Slowest relaxation of a stirred mixture of 4 species

N particles react by
2A ⇌ A + B, k = 3 forward, 1 back
2A ⇌ 2B, k = 9 forward, 1 back
A + B ⇌ 2B, k = 3 forward, 1 back
A + C ⇌ B + C, k = 3 forward, 1 back
A + D ⇌ B + D, k = 3 forward, 1 back
B + D ⇌ 2C, k = 1 forward, 6 back
at rates k·nn′/N, or k·n(n − 1)/N for like reactants. Bound the master equation's least nonzero decay rate Δ, over all compositions, as N → ∞.

All bounds are rounded outwards (lower ones down, upper ones up). The percentage width comes from the printed bounds.

Write dp/dt = −Hp/N. Detailed balance holds at A:B:C:D = 1:3:1:2, so H is similar to a sum of positive terms hᵢⱼ, one for each pair of particles. It conserves n(C) + 2n(D). Two particles: H = [[24,−1,−2], [−6,4,−2], [−18,−3,4]] on AA,AB,BB; H = [[3,−1], [−3,1]] on AC,BC; H = [[3,−1,0], [−3,2,−12], [0,−1,12]] on AD,BD,CC; and H = 0 on any other pair. So a pair term has norm at most 25.798.

Upper bounds. The fractions obey a′ = −21a² − 2ab − 3ac − 3ad + 3b² + bc + bd, b′ = 21a² + 2ab + 3ac + 3ad − 3b² − bc − 2bd + 6c², c′ = 2bd − 12c², d′ = −bd + 6c². Near an equilibrium, linear observables are eigenfunctions up to an error of order 1/√N, so each nonzero eigenvalue x of the linearized dynamics is at least Δ. Among the species present, its matrix is minus the Jacobian. For absent species it is instead minus the rate matrix of one such particle in that background, which counts as lost when a reaction leaves two of them. A search for equilibria with low x gave these examples. By composition A:B:C:D,
0:0:0:1 has [[3,−1,0,0], [−3,2,0,0], [0,0,0,0], [0,0,0,0]], x²(x² − 5x + 3) = 0, so Δ ≤ (5 − √13)/2 ≤ 0.697225.
1:3:0:0 has [[48,−16,0,0], [−48,16,0,0], [0,0,0,0], [0,0,0,3]]/4, x²(4x − 3)(x − 16) = 0, so Δ ≤ 3/4.
18:54:3:1 has [[876,−292,0,0], [−876,293,−36,54], [0,−2,72,−108], [0,1,−36,54]]/76, x²(1444x² − 24605x + 37011) = 0, so Δ ≤ 1.668.
1:3:1:2 has [[57,−19,0,0], [−57,21,−12,3], [0,−4,24,−6], [0,2,−12,3]]/7, x²(49x² − 735x + 2166) = 0, so Δ ≤ 4.030.
1:3:2:8 has [[78,−26,0,0], [−78,34,−24,3], [0,−16,48,−6], [0,8,−24,3]]/14, x²(98x² − 1141x + 2964) = 0, so Δ ≤ 3.913.

Lower bounds. H² sums products of pair terms that coincide (≥ 0), share one particle (T) or are disjoint (R ≥ 0). If T + tR ≥ κH for n particles and some fixed t, averaging over the n-subsets of N particles gives T + tR(n − 3)/(N − 3) ≥ κH(N − 2)/(n − 2). For large N the left side is at most H², so Δ ≥ κ/(n − 2). For n = 3, κ is the least generalized eigenvalue away from the zero mode. On the classes of connected states on which H acts:
AAA,AAB,ABB,BBB: H = [[72,−2,−2,0], [−18,32,−4,−6], [−54,−12,12,−6], [0,−18,−6,12]], T = [[3474,−140,−106,24], [−1260,542,−56,−78], [−2862,−168,222,−60], [648,−234,−60,114]], κ³ − 74κ² + 1376κ − 7040 = 0, κ = 8.736
AAC,ABC,BBC: H = [[30,−2,−2], [−12,8,−4], [−18,−6,6]], T = [[318,−38,−10], [−228,68,−20], [−90,−30,30]], (κ − 5)(κ − 12) = 0, κ = 5
AAD,ABD,ACC,BBD,BCC: H = [[30,−2,0,−2,0], [−12,9,−12,−4,0], [0,−1,18,0,−2], [−18,−6,0,8,−12], [0,0,−6,−2,14]], T = [[318,−39,12,−14,24], [−234,82,−156,−30,60], [6,−13,168,8,−56], [−126,−45,144,52,−96], [36,15,−168,−16,68]], 125κ⁴ − 3674κ³ + 34338κ² − 100777κ + 19144 = 0, κ = 0.2038
ACD,BCD,CCC: H = [[6,−2,0], [−6,3,−36], [0,−1,36]], T = [[24,−9,36], [−27,34,−900], [3,−25,864]], 2κ² − 56κ + 191 = 0, κ = (28 − √402)/2
ADD,BDD,CCD: H = [[6,−2,0], [−6,4,−12], [0,−2,12]], T = [[24,−10,12], [−30,14,−24], [6,−4,12]], κ² − 5κ + 3 = 0, κ = (5 − √13)/2
So Δ ≥ 0.203.
For n = 4, t = 1, κ is the least generalized eigenvalue away from the zero mode. On the worst classes of connected states on which H acts:
AAAD,AABD,AACC,ABBD,ABCC,BBBD,BBCC: H = [[81,−3,0,−2,0,0,0], [−27,40,−12,−6,0,−6,0], [0,−1,48,0,−3,0,−2], [−54,−18,0,19,−12,−9,0], [0,0,−18,−2,24,0,−6], [0,−18,0,−9,0,18,−12], [0,0,−18,0,−9,−3,20]], T + R = [[4860,−278,24,−128,24,36,0], [−2502,1192,−888,−188,96,−132,96], [18,−74,1584,12,−168,12,−64], [−3456,−564,432,518,−348,−198,168], [108,48,−1008,−58,492,36,−208], [972,−396,432,−198,216,318,−288], [0,72,−576,42,−312,−72,296]], κ = 1.087
AACD,ABCD,ACCC,BBCD,BCCC: H = [[36,−3,0,−2,0], [−18,13,−36,−6,0], [0,−1,45,0,−3], [−18,−9,0,10,−36], [0,0,−9,−2,39]], T + R = [[720,−98,72,−20,72], [−588,238,−1584,−80,288], [12,−44,1584,12,−240], [−180,−120,648,158,−1260], [36,24,−720,−70,1140]], κ = 9.675
AADD,ABDD,ACCD,BBDD,BCCD,CCCC: H = [[36,−3,0,−2,0,0], [−18,14,−12,−6,0,0], [0,−2,21,0,−3,0], [−18,−9,0,12,−12,0], [0,0,−9,−4,16,−72], [0,0,0,0,−1,72]], T + R = [[720,−100,24,−24,24,0], [−600,238,−252,−96,96,0], [24,−42,300,24,−98,144], [−216,−144,216,148,−168,864], [72,48,−294,−56,220,−5328], [0,0,6,4,−74,4320]], κ = 1.501
ACDD,BCDD,CCCD: H = [[9,−3,0], [−9,5,−36], [0,−2,36]], T + R = [[72,−28,72], [−84,82,−972], [12,−54,900]], 3κ² − 99κ + 592 = 0, κ = (99 − √2697)/6
ADDD,BDDD,CCDD: H = [[9,−3,0], [−9,6,−12], [0,−3,12]], T + R = [[72,−30,24], [−90,42,−48], [18,−12,24]], κ² − 10κ + 12 = 0, κ = 5 − √13
So Δ ≥ 0.543.

Lower bounds on Δ as n grows. Knabe's version uses only the n-particle gap ε and the pair term's norm, and the other columns are κ/(n − 2):
n | largest matrix | gap ε of H ≥ | Knabe (ε − 25.798)/(n − 2) | t = 0 | t = 1 | t = 100 | seconds
3 | 5 | 7.394 | none | 0.203 | 0.203 | 0.203 | 0.04
4 | 7 | 10.14 | none | 0.481 | 0.543 | 0.579 | 0.06
5 | 9 | 12 | none | 0.576 | 0.630 | 0.653 | 0.07
7 | 15 | 14.29 | none | 0.641 | 0.687 | 0.697224 | 0.1
10 | 26 | 16.78 | none | 0.678 | 0.697224 | 0.697224 | 0.2
15 | 51 | 20.48 | none | 0.697224 | 0.697224 | 0.697224 | 0.4
25 | 126 | 27.58 | 0.0774 | 0.697224 | 0.697224 | 0.697224 | 2

So 0.697224 ≤ Δ ≤ 0.697225, a width of under 0.001% of the upper bound. A worst state (uncertified) at n = 25, t = 100 has mean composition 1:1:3:95%, against 0:0:0:100% for the best equilibrium above.